The curvature of the energy in N for the spin-1/2 XXZ model on a ring of seven sites

The bonds ⟨ij⟩ are 1–2, 1–7, 2–3, 3–4, 4–5, 5–6, 6–7. H = Σ J [Δ SᵢᶻSⱼᶻ − SᵢˣSⱼˣ − SᵢʸSⱼʸ], in the sector whose total Sᶻ is N below its maximum. With E(N) the lowest eigenvalue, is G = E(N + 1) + E(N − 1) − 2E(N) positive?
  (a) N = 2; J = 4; Δ = 1
  (b) N = 2; J = 4; Δ = 3
  (c) N = 2; J = 4; Δ = −1/2

Bounds are rounded outwards (lower ones down, upper ones up). Percentages come from the rounded numbers as printed.

(a) Take N = 1. No off-diagonal element is positive, so by Perron–Frobenius some ground state is nonnegative and has every symmetry. Up to the site permutations (1 2 3 4 5 6 7) and (1 2)(3 7)(4 6), the amplitudes (with their weights) are ψ₁ on ↓↑↑↑↑↑↑ (7). The weight w counts the configurations that share an amplitude. H is symmetric for the squared norm Σ wψ², and ⟨H⟩ = Σ wψ(Hψ)/Σ wψ². On the amplitudes, H acts as
  (Hψ)₁ = −ψ₁
So E(1) = −1.

Take N = 2. The amplitudes (with their weights) are ψ₁ on ↓↓↑↑↑↑↑ (7), ψ₂ on ↓↑↓↑↑↑↑ (7), ψ₃ on ↓↑↑↓↑↑↑ (7). Now
  (Hψ)₁ = 3ψ₁ − 4ψ₂
  (Hψ)₂ = −4ψ₁ − ψ₂ − 4ψ₃
  (Hψ)₃ = −4ψ₂ − 5ψ₃
For any positive ψ, the lowest level is a weighted average of the entry-by-entry ratios Hψ/ψ, as the overlap of ψ with that nonnegative ground state shows. So the least ratio is a lower bound (Barta), while ⟨H⟩ is an upper bound. ψ = (7, 19, 26) gives Hψ = (−55, −151, −206), with ratios of about −7.86, −7.95, −7.92. The least gives E(2) ≥ −151/19 ≥ −7.9474, and ⟨H⟩ = (−2695 − 20083 − 37492)/(343 + 2527 + 4732) = −1435/181 ≤ −7.9281.

Take N = 3. The amplitudes (with their weights) are ψ₁ on ↓↓↓↑↑↑↑ (7), ψ₂ on ↓↓↑↓↑↑↑ (14), ψ₃ on ↓↓↑↑↓↑↑ (7), ψ₄ on ↓↑↓↑↓↑↑ (7). Now
  (Hψ)₁ = 3ψ₁ − 4ψ₂
  (Hψ)₂ = −2ψ₁ − 3ψ₂ − 2ψ₃ − 2ψ₄
  (Hψ)₃ = −4ψ₂ − ψ₃ − 4ψ₄
  (Hψ)₄ = −4ψ₂ − 4ψ₃ − 9ψ₄
ψ = (3, 8, 11, 23) gives Hψ = (−23, −98, −135, −283), with ratios of about −7.67, −12.25, −12.27, −12.30. The least gives E(3) ≥ −283/23 ≥ −12.3044, and ⟨H⟩ = (−483 − 10976 − 10395 − 45563)/(63 + 896 + 847 + 3703) = −9631/787 ≤ −12.2376.

Hence G ≥ −12.3044 − 1 − 2·(−7.9281) = 2.5518 and G ≤ −12.2376 − 1 − 2·(−7.9474) = 2.6572, a range of 4.1% of the uncertified numerical value 2.602. So G > 0, and at any chemical potential μ strictly between −6.9281 and −4.3763, E − μN is lower at N = 2 than at 1 or 3.

(b) Take N = 1. Up to the site permutations (1 2 3 4 5 6 7) and (1 2)(3 7)(4 6), the amplitudes (with their weights) are ψ₁ on ↓↑↑↑↑↑↑ (7). Now
  (Hψ)₁ = 5ψ₁
So E(1) = 5.

Take N = 2. The amplitudes (with their weights) are ψ₁ on ↓↓↑↑↑↑↑ (7), ψ₂ on ↓↑↓↑↑↑↑ (7), ψ₃ on ↓↑↑↓↑↑↑ (7). Now
  (Hψ)₁ = 9ψ₁ − 4ψ₂
  (Hψ)₂ = −4ψ₁ − 3ψ₂ − 4ψ₃
  (Hψ)₃ = −4ψ₂ − 7ψ₃
ψ = (5, 22, 32) gives Hψ = (−43, −214, −312), with ratios of about −8.6, −9.73, −9.75. The least gives E(2) ≥ −39/4 = −9.75, and ⟨H⟩ = (−1505 − 32956 − 69888)/(175 + 3388 + 7168) = −4969/511 ≤ −9.7240.

Take N = 3. The amplitudes (with their weights) are ψ₁ on ↓↓↓↑↑↑↑ (7), ψ₂ on ↓↓↑↓↑↑↑ (14), ψ₃ on ↓↓↑↑↓↑↑ (7), ψ₄ on ↓↑↓↑↓↑↑ (7). Now
  (Hψ)₁ = 9ψ₁ − 4ψ₂
  (Hψ)₂ = −2ψ₁ − 5ψ₂ − 2ψ₃ − 2ψ₄
  (Hψ)₃ = −4ψ₂ − 3ψ₃ − 4ψ₄
  (Hψ)₄ = −4ψ₂ − 4ψ₃ − 19ψ₄
ψ = (1, 5, 8, 30) gives Hψ = (−11, −103, −164, −622), with ratios of about −11, −20.6, −20.5, −20.73. The least gives E(3) ≥ −311/15 ≥ −20.7334, and ⟨H⟩ = (−77 − 7210 − 9184 − 130620)/(7 + 350 + 448 + 6300) ≤ −20.7024.

Hence G ≥ −20.7334 + 5 − 2·(−9.724) = 3.7146 and G ≤ −20.7024 + 5 − 2·(−9.75) = 3.7976, a range of 2.2% of the numerical value 3.745. So G > 0, and at any chemical potential μ strictly between −14.724 and −11.0094, E − μN is lower at N = 2 than at 1 or 3.

(c) Take N = 1. Up to the site permutations (1 2 3 4 5 6 7) and (1 2)(3 7)(4 6), the amplitudes (with their weights) are ψ₁ on ↓↑↑↑↑↑↑ (7). Now
  (Hψ)₁ = −(11/2)ψ₁
So E(1) = −11/2.

Take N = 2. The amplitudes (with their weights) are ψ₁ on ↓↓↑↑↑↑↑ (7), ψ₂ on ↓↑↓↑↑↑↑ (7), ψ₃ on ↓↑↑↓↑↑↑ (7). Now
  (Hψ)₁ = −(3/2)ψ₁ − 4ψ₂
  (Hψ)₂ = −4ψ₁ + (1/2)ψ₂ − 4ψ₃
  (Hψ)₃ = −4ψ₂ − (7/2)ψ₃
ψ = (24, 33, 38) gives Hψ = (−168, −463/2, −265), with ratios of about −7, −7.02, −6.97. The least gives E(2) ≥ −463/66 ≥ −7.0152, and ⟨H⟩ = (−28224 − 106953/2 − 70490)/(4032 + 7623 + 10108) ≤ −6.9930.

Take N = 3. The amplitudes (with their weights) are ψ₁ on ↓↓↓↑↑↑↑ (7), ψ₂ on ↓↓↑↓↑↑↑ (14), ψ₃ on ↓↓↑↑↓↑↑ (7), ψ₄ on ↓↑↓↑↓↑↑ (7). Now
  (Hψ)₁ = −(3/2)ψ₁ − 4ψ₂
  (Hψ)₂ = −2ψ₁ − (3/2)ψ₂ − 2ψ₃ − 2ψ₄
  (Hψ)₃ = −4ψ₂ + (1/2)ψ₃ − 4ψ₄
  (Hψ)₄ = −4ψ₂ − 4ψ₃ − (3/2)ψ₄
ψ = (9, 14, 16, 19) gives Hψ = (−139/2, −109, −124, −297/2), with ratios of about −7.72, −7.79, −7.75, −7.82. The least gives E(3) ≥ −297/38 ≥ −7.8158, and ⟨H⟩ = (−8757/2 − 21364 − 13888 − 39501/2)/(567 + 2744 + 1792 + 2527) = −8483/1090 ≤ −7.7825.

Hence G ≥ −7.8158 − 5.5 − 2·(−6.993) = 0.6702 and G ≤ −7.7825 − 5.5 − 2·(−7.0152) = 0.7479, a range of 11% of the numerical value 0.704. So G > 0, and at any chemical potential μ strictly between −1.493 and −0.8228, E − μN is lower at N = 2 than at 1 or 3.